Spectral gap of a quantum graph with 14 vertices and 16 wires

The wires are AB, AC, BJ, DK, FH, GM of length 1; AD, BE, CD, CH, EF, EG of length 2; FL, GI, HI, IN of length 4. The Hamiltonian is −d²/dx², with ψ continuous and outgoing slopes that add up to zero at each vertex, so λ₁ = 0. Bound the gap λ₂. Does deleting a wire raise it or lower it?

Bounds are rounded outwards (lower ones down, upper ones up). Percentages and ratios come from the printed bounds.

Cutting BJ, DK, FL, GM or IN disconnects the graph, so rearrangement compares it only with an interval of the same length 34 (Nicaise): λ₂ ≥ π²/1156 ≥ 0.00853.

From above, take ψ linear on each wire, with A = −5, B = −4, C = −5, D = −6, E = −2, F = −2, G = 2, H = −2, I = 7, J = −4, K = −6, L = −4, M = 2, N = 12.

wire | ℓ | ∫ψ′² | ∫ψ | ∫ψ²
AB | 1 | 1 | −9/2 | 61/3
AC | 1 | 0 | −5 | 25
AD | 2 | 1/2 | −11 | 182/3
BE | 2 | 2 | −6 | 56/3
BJ | 1 | 0 | −4 | 16
CD | 2 | 1/2 | −11 | 182/3
CH | 2 | 9/2 | −7 | 26
DK | 1 | 0 | −6 | 36
EF | 2 | 0 | −4 | 8
EG | 2 | 8 | 0 | 8/3
FH | 1 | 0 | −2 | 4
FL | 4 | 1 | −12 | 112/3
GI | 4 | 25/4 | 18 | 268/3
GM | 1 | 0 | 2 | 4
HI | 4 | 81/4 | 10 | 52
IN | 4 | 25/4 | 38 | 1108/3
all | 34 | 201/4 | −9/2 | 830

With its mean removed, λ₂ ≤ (201/4)/(830 − (−9/2)²/34) = 6834/112799 ≤ 0.06059.

On all such functions, ∫ψ′² − 0.057∫ψ² has the diagonal (2.424, 2.424, 1.905, 1.905, 1.386, 1.617, 1.617, 1.617, 0.522, 0.981, 0.981, 0.174, 0.981, 0.174) and the off-diagonals −1.0095 for ℓ = 1, −0.519 for ℓ = 2 and −0.288 for ℓ = 4. Of its pivots 2.42, 2.00, 1.40, 1.33, 1.23, 1.40, 1.36, 0.562, 0.270, 0.064, −2.85, 0.169, 0.325, 0.013, one is negative, so these functions' gap exceeds 0.057. The rest of a general ψ vanishes at the vertices, adds its energy without a cross term, and costs at least π²/16. By Cauchy–Schwarz, 1/λ₂ ≤ 1/0.057 + 16/π², so λ₂ ≥ 0.05217. Dividing the wires into equal elements, the same two arguments give:

length | nodes | lower | upper | width/upper | time
1 | 32 | 0.05614 | 0.05647 | 0.58% | 2 ms
1/2 | 66 | 0.056184 | 0.056265 | 0.14% | 4 ms
1/4 | 134 | 0.056195 | 0.056216 | 0.037% | 20 ms
1/8 | 270 | 0.0561979 | 0.0562031 | 0.0093% | 80 ms

On a wire of length ℓ, a solution of energy k² is fixed by its end values, which allows an exact count. The number of levels below k² is Σ⌊kℓ/π⌋ plus the number of negative Gaussian pivots of the vertex matrix with diagonal Σ cot kℓ and off-diagonals −1/sin kℓ.

Here every kℓ is below π, so only the pivots count.

k | pivots, A to N | count
0.23706 | 10.2, 8.45, 5.89, 5.63, 5.20, 5.88, 5.74, 2.34, 1.05, 0.191, −18.4, 0.695, 1.35, 3.9×10⁻⁵ | 1
0.23707 | 10.2, 8.45, 5.89, 5.63, 5.20, 5.88, 5.74, 2.34, 1.05, 0.190, −18.4, 0.695, 1.35, −8.9×10⁻⁵ | 2

The count alone gives 0.0561974 ≤ λ₂ ≤ 0.0562022, and its lower bound is 6.6 times the first one. The elements' best lower bound is sharper, so in all 0.0561979 ≤ λ₂ ≤ 0.0562022.

Deleting a wire removes both a connection and some length. The same count is repeated for each wire that lies on a loop.

deleted | trial ψ at its vertices | new λ₂ ≥ | new λ₂ ≤ | change of midpoint
HI | −2, 7 | 0.028418 | 0.028419 | −49%
GI | 2, 7 | 0.040100 | 0.040102 | −29%
EG | −2, 2 | 0.027355 | 0.027356 | −51%
CH | −5, −2 | 0.035518 | 0.035519 | −37%
BE | −4, −2 | 0.040464 | 0.040465 | −28%
AB | −5, −4 | 0.046616 | 0.046617 | −17%
AD | −5, −6 | 0.059220 | 0.059221 | +5.4%
CD | −5, −6 | 0.058449 | 0.058450 | +4.0%
AC | −5, −5 | 0.057264 | 0.057265 | +1.9%
EF | −2, −2 | 0.054562 | 0.054564 | −2.9%
FH | −2, −2 | 0.044733 | 0.044734 | −20%

Among these, the largest rise is 5.4%, for AD, and the largest fall is 51%, for EG.